Density-matrix bounds for formaldehyde oxide (H₂COO) as the orbital space grows

The model geometry is planar Cs, with these bond lengths in Å: C–O1 1.26; O1–O2 1.30; C–H1 1.09; C–H2 1.08. Angles: O2–O1–C 121°, H1–C–O1 119°, H2–C–O1 116°. Dihedral: H1–C–O1–O2 0°. H(M) is the Coulomb Hamiltonian of 10 electrons in the 5 highest filled orbitals of restricted Hartree–Fock/cc-pVDZ and the first M − 5 of their MP2 natural virtual orbitals, with 7 inner orbitals (7 a′) kept full. This finite model is defined by its integrals in double precision, and its lower bounds say nothing about the continuum.

Orbitals (Cs labels; main atomic weights; outer means beyond the valence shells):
1 (a′): σ(C–O1, C–H1); C 2p 27%, O1 2p 21%, O2 2p 19%
2 (a″): π(C–O1, O1–O2); O1 2p 66%, O2 2p 18%
3 (a′): σ(O–O, C–H); O1 2p 32%, O2 2p 19%, C 2p 19%
4 (a′): O2 2p
5 (a″): mixed π; O2 2p 73%, C 2p 22%
6 (a″): π*(C–O1); C 2p 58%, O1 2p 28%
7 (a′): σ*(O1–O2); O2 2p 53%, O1 2p 24%, non-valence 10%
8 (a′), 9 (a″): outer O2 p
10 (a′): σ*(C–O1, C–H1); C 2p 37%, H1 1s 26%, non-valence 23%
11 (a′): partly outer

E(M) is its lowest singlet eigenvalue, in millihartree (mEh) from the Hartree–Fock determinant Φ, at −188.5629 hartree. How tight are the lower bounds at M = 6, 7, 8, 9, 10 and 11, and does a bound for one space hold in the next?

Energy bounds are rounded outwards (lower ones down, upper ones up), and the tabulated MP2, CCSD and CCSD(T) energies towards E. The gaps and percentages that follow come from the printed numbers, and are rounded up where marked ≤.

⟨H⟩ is linear in the one- and two-electron density matrices (the moments), so its minimum under conditions that every state obeys is a lower bound, here certified in interval arithmetic. The minimizing moments are called the optimum. With annihilators a, occupations n = a†a and their total N, ⟨B†B⟩ ≥ 0 for any linear combination B of monomials aa (D), a†a† (Q) or a†a (G). For aaa (T1) or a†aa (T2), the three-electron terms cancel in ⟨B†B + BB†⟩ ≥ 0. The moments are spin-invariant, and obey the sum rules ⟨X(N − 10)⟩ = ⟨XS_z⟩ = 0 for X = 1 or a†a.

The MP2 occupations of orbitals 6 to 11 are 0.061, 0.027, 0.016, 0.011, 0.0097, 0.0084. Full CI gives the trial states Ψ, which are numerically exact.
M | determinants | totally symmetric singlet functions | distinct moments | E ≤
6 | C(6,5)² = 36 | 12 | 201 | −33.7908
7 | C(7,5)² = 441 | 104 | 353 | −74.704
8 | C(8,5)² = 3,136 | 606 | 583 | −99.800
9 | C(9,5)² = 15,876 | 2,676 | 906 | −125.219
10 | C(10,5)² = 63,504 | 9,772 | 1,358 | −137.775
11 | C(11,5)² = 213,444 | 30,632 | 1,969 | −151.90

Lower bounds, each with its gap over the correlation energy −E(M) and its seconds (– was not run):
M | DQ | DQG | DQG+T1 | DQG+T1+T2
6 | −33.7909 (≤ 0.00030%, 0.02) | −33.7909 (≤ 0.00030%, 0.04) | −33.7909 (≤ 0.00030%, 0.08) | −33.7909 (≤ 0.00030%, 0.4)
7 | −225.0 (201%, 0.05) | −77.85 (4.2%, 0.09) | −77.09 (3.2%, 0.2) | −74.992 (0.39%, 1.9)
8 | −541 (442%, 0.09) | −106.25 (6.5%, 0.2) | −103.59 (3.8%, 0.7) | −100.213 (0.41%, 4.4)
9 | −809 (546%, 0.3) | −137.25 (9.6%, 0.5) | −131.22 (4.8%, 1.3) | −125.778 (0.45%, 12)
10 | −1188 (762%, 0.7) | −156.84 (14%, 1.2) | −146.98 (6.7%, 3.1) | −138.591 (0.59%, 36)
11 | −1637 (978%, 2.0) | −173.5 (14%, 2.8) | −163.07 (7.4%, 7.1) | –
At M = 6 there are only two holes, for which Q is exact.

At M = 7 (moments are uncertified), the DQG optimum violates T1, for example on orbitals 2 [π(C–O1, O1–O2)], 5 [mixed π] and 6 [π*(C–O1)]. Take B₁ = a₅↑a₂↓a₂↑, B₂ = a₅↓a₅↑a₂↑, B₃ = a₆↓a₆↑a₂↑ and B₄ = a₆↓a₅↑a₂↑ (braces are anticommutators).
rounded mean of | Ψ | DQG
{B₁†, B₁} = n₂↑n₂↓n₅↑ + (1−n₂↑)(1−n₂↓)(1−n₅↑) = 1 − n₂↑ − n₂↓ − n₅↑ + n₂↑n₂↓ + n₂↑n₅↑ + n₂↓n₅↑ | 0.9387 | 0.9368
{B₂†, B₂} = n₂↑n₅↑n₅↓ + (1−n₂↑)(1−n₅↑)(1−n₅↓) | 0.9345 | 0.9323
{B₃†, B₃} = n₂↑n₆↑n₆↓ + (1−n₂↑)(1−n₆↑)(1−n₆↓) | 0.0329 | 0.0324
{B₄†, B₄} = n₂↑n₅↑n₆↓ + (1−n₂↑)(1−n₅↑)(1−n₆↓) | 0.0135 | 0.0151
{B₁†, B₂} = −[n₂↑n₅↑ − (1−n₂↑)(1−n₅↑)]a†₂↓a₅↓ = (1 − n₂↑ − n₅↑)a†₂↓a₅↓ | 0.0045 | 0.0049
{B₁†, B₃} = [n₂↑ + (1−n₂↑)]a†₂↓a†₅↑a₆↓a₆↑ = a†₂↓a†₅↑a₆↓a₆↑ | −0.0578 | −0.0578
{B₁†, B₄} = −[n₂↑n₅↑ − (1−n₂↑)(1−n₅↑)]a†₂↓a₆↓ = (1 − n₂↑ − n₅↑)a†₂↓a₆↓ | −0.0131 | −0.0140
{B₂†, B₃} = [n₂↑ + (1−n₂↑)]a†₅↑a†₅↓a₆↓a₆↑ = a†₅↑a†₅↓a₆↓a₆↑ | −0.1612 | −0.1632
{B₂†, B₄} = [n₂↑n₅↑ − (1−n₂↑)(1−n₅↑)]a†₅↓a₆↓ = −(1 − n₂↑ − n₅↑)a†₅↓a₆↓ | 0.0707 | 0.0728
{B₃†, B₄} = [n₂↑n₆↓ − (1−n₂↑)(1−n₆↓)]a†₆↑a₅↑ = −(1 − n₂↑ − n₆↓)a†₆↑a₅↑ | −0.0136 | −0.0154
For B = B₁ + 2B₂ + 13B₃ + 5B₄, the last column gives ⟨B†B + BB†⟩ = 0.9368 + 4×0.9323 + 169×0.0324 + 25×0.0151 + 4×0.0049 − 26×0.0578 − 10×0.0140 − 52×0.1632 + 20×0.0728 − 130×0.0154 = −0.1365, against 0.2221 in Ψ. Alone, this 4×4 block gives E ≥ −77.80, closing 1.6% of the gap.

At M = 7, the DQG optimum violates T2, for example on orbitals 2 [π(C–O1, O1–O2)], 5 [mixed π] and 6 [π*(C–O1)]. Take B₁ = a†₆↓a₅↑a₂↑ and B₂ = a†₅↓a₆↑a₅↑.
rounded mean of | Ψ | DQG
{B₁†, B₁} = n₂↑n₅↑(1−n₆↓) + (1−n₂↑)(1−n₅↑)n₆↓ = n₆↓ + n₂↑n₅↑ − n₂↑n₆↓ − n₅↑n₆↓ | 0.9298 | 0.9264
{B₂†, B₂} = n₅↑(1−n₅↓)n₆↑ + (1−n₅↑)n₅↓(1−n₆↑) | 0.0038 | 0.0029
{B₁†, B₂} = [n₅↑ + (1−n₅↑)]a†₂↑a†₅↓a₆↓a₆↑ = a†₂↑a†₅↓a₆↓a₆↑ | 0.0578 | 0.0578
In the last column the cross term's size exceeds the Cauchy–Schwarz limit √(0.9264×0.0029) = 0.0518. For B = B₁ − 13B₂, ⟨B†B + BB†⟩ = 0.9264 + 169×0.0029 − 26×0.0578 = −0.0863, against 0.0692 in Ψ. Alone, this 2×2 block gives E ≥ −77.76, closing 2.9% of the gap.

At M = 8, the DQG optimum violates T1, for example on orbitals 4 [O2 2p], 5 [mixed π] and 8 [outer O2 p]. Take B₁ = a₈↑a₅↑a₄↓ and B₂ = a₈↓a₅↑a₄↑.
rounded mean of | Ψ | DQG
{B₁†, B₁} = n₄↓n₅↑n₈↑ + (1−n₄↓)(1−n₅↑)(1−n₈↑) = 1 − n₄↓ − n₅↑ − n₈↑ + n₄↓n₅↑ + n₄↓n₈↑ + n₅↑n₈↑ | 0.0049 | 0.0050
{B₂†, B₂} = n₄↑n₅↑n₈↓ + (1−n₄↑)(1−n₅↑)(1−n₈↓) | 0.0040 | 0.0011
{B₁†, B₂} = [n₅↑ + (1−n₅↑)]a†₄↓a†₈↑a₈↓a₄↑ = a†₄↓a†₈↑a₈↓a₄↑ | −0.0038 | −0.0038
In the last column the cross term's size exceeds the Cauchy–Schwarz limit √(0.0050×0.0011) = 0.0023. For B = B₁ + B₂, ⟨B†B + BB†⟩ = 0.0050 + 0.0011 − 2×0.0038 = −0.0015, against 0.0013 in Ψ. Alone, this 2×2 block gives E ≥ −106.17, closing 1.2% of the gap.

At M = 8, the DQG optimum violates T2, for example on orbitals 4 [O2 2p], 6 [π*(C–O1)] and 8 [outer O2 p]. For B = a†₆↓a₈↑a₄↑, {B†, B} = n₄↑(1−n₆↓)n₈↑ + (1−n₄↑)n₆↓(1−n₈↑) = n₆↓ − n₄↑n₆↓ + n₄↑n₈↑ − n₆↓n₈↑ has the mean 0.0007 in Ψ, but −0.0010 in that optimum. Alone, this inequality gives E ≥ −106.22, closing 0.5% of the gap.

The best bounds enclose the fall in E at each step. The last two columns name the first trial state that lies below the smaller space's lower bound.
step | at least | at most | undercuts DQG | undercuts DQ
6 → 7 | −33.7909 − (−74.704) = 40.9131 | −33.7908 − (−74.992) = 41.2012 | M = 7 | M = 7
7 → 8 | −74.992 − (−99.800) = 24.808 | −74.704 − (−100.213) = 25.509 | M = 8 | none here
8 → 9 | −100.213 − (−125.219) = 25.006 | −99.800 − (−125.778) = 25.978 | M = 9 | none here
9 → 10 | −125.778 − (−137.775) = 11.997 | −125.219 − (−138.591) = 13.372 | M = 10 | none here
10 → 11 | −138.591 − (−151.90) = 13.309 | −137.775 − (−163.07) = 25.295 | none here | none here
So a bound does not carry over: the best one for M = 6, 7, 8, 9 or 10 is provably false in the next space.

Floating-point approximations, and the side of E(M) on which the bounds put them:
M | MP2 | CCSD | CCSD(T)
6 | −21.7 above | −33.7908 undecided | −33.7908 undecided
7 | −51.4 above | −71.9 above | −74.09 above
8 | −78.0 above | −96.5 above | −99.35 above
9 | −102.0 above | −122.2 above | −124.47 above
10 | −116.6 above | −134.4 above | −136.93 above
11 | −134.0 above | −148.1 above | −150.93 above
With all 40 virtual orbitals, MP2 gives −241.9.